Lower bounds from smaller clusters, for charges (+4, −1, −1, −1) of masses (3, 1, 1, 1)

Four point charges move in continuous three-dimensional space, with H = Σ pᵢ²/2mᵢ + Σᵢ<ⱼ qᵢqⱼ/rᵢⱼ and ħ = 1. Particles 1 to 4 have charges +4, −1, −1, −1 and masses 3, 1, 1, 1. E is the bottom of the spectrum, at zero total momentum. No exclusion principle is imposed, as if identical particles were bosons or all had different internal states. Labels such as 12 name groups of particles. Bound E by splitting H.

Bounds are rounded outwards (lower ones down, upper ones up). Gaps, and percentages of them, come from the printed numbers.

If H is split into pieces, E is at least the sum of their ground energies. An attraction −g/r with kinetic energy νk²/2, where the momentum k is conjugate to the separation, has the ground energy −g²/(2ν). An isolated pair has ν = 1/mᵢ + 1/mⱼ:
attracting pairs | g | ν | energy alone
12, 13, 14 | 4 | 4/3 | −6

Drop the repulsions (23, 24, 34) and divide each particle's kinetic energy equally among its attractions. Rounded down, the pairs get ν₁₂ = ν₁₃ = ν₁₄ = 10/9, so E ≥ −½[3 × 16/(10/9)] = −21.600. Tuning the shares was found to gain under 1%.

At zero total momentum p₁ can be eliminated, and any combination Σcₙpₙ with cⱼ − cᵢ = 1 (and c₁ = 0) is conjugate to the separation of i and j. A semidefinite program picks
k₁₂ = p₂ + 0.12p₃ + 0.12p₄, ν₁₂ = 1.291
k₁₃ = 0.12p₂ + p₃ + 0.12p₄, ν₁₃ = 1.291
k₁₄ = 0.12p₂ + 0.12p₃ + p₄, ν₁₄ = 1.291
To three decimals, Σνk² is 1.328p₂² + 1.328p₃² + 1.328p₄² + 0.657p₂·p₃ + 0.657p₂·p₄ + 0.657p₃·p₄, and twice the kinetic energy is 1.333p₂² + 1.333p₃² + 1.333p₄² + 0.667p₂·p₃ + 0.667p₂·p₄ + 0.667p₃·p₄. Unrounded, the latter minus the former is positive semidefinite. So E ≥ −½[3 × 16/1.291] ≥ −18.591.

A triple can also keep part of a repulsion. Each takes a positive part of the kinetic form, which fixes its three ν (rounded here, with their shares of the isolated values; the rest of each is spent in triples that lack that pair). Its energy is at least inf (hφ)/φ for its Hamiltonian h and any φ > 0 (Barta). Here log φ is a polynomial of 255 terms in compactified distances, and Bernstein expansions verify the infimum. With optimized shares:
123 (and likewise 124, 134): potential −2/r₁₂ − 2/r₁₃ + 1/r₂₃, with ν₁₂ = 0.6639 (50%), ν₁₃ = 0.6639 (50%), ν₂₃ = 0.8614 (43%). Its pair 12 alone would have −3.013, and the triple is above −4.3841.
So E ≥ −3 × 4.3841 ≥ −13.153.

From above, 200 correlated Gaussians give E ≤ −13.035, in ball arithmetic. Relative to that energy:
pieces | E ≥ | gap | seconds
pairs, equal shares | −21.600 | 66% | –
pairs, mixed momenta | −18.591 | 43% | 0.02
triples | −13.153 | 0.91% | 14
Thus −13.153 ≤ E ≤ −13.035, from the row for triples. Triples close 98% of the gap that pairs leave.

The rest is uncertified. The triples' own trial energies add up to −13.119, so up to about 29% of their gap comes from bounding them, and the rest from the splitting. With the repulsions dropped, the best triples would give about −18.5. In the Gaussian state the repulsion is 4.68 (23, 24, 34), or 84% of the pairs' gap of 5.556.

The relaxations' optimal ⟨1/r⟩, beside the Gaussian state's:
pairs | coupling | pairs' optimum | triples' optimum | Gaussians
12, 13, 14 | −4 | 3.10 | 2.6 | 2.56
23, 24, 34 | +1 | dropped | 1.5 | 1.56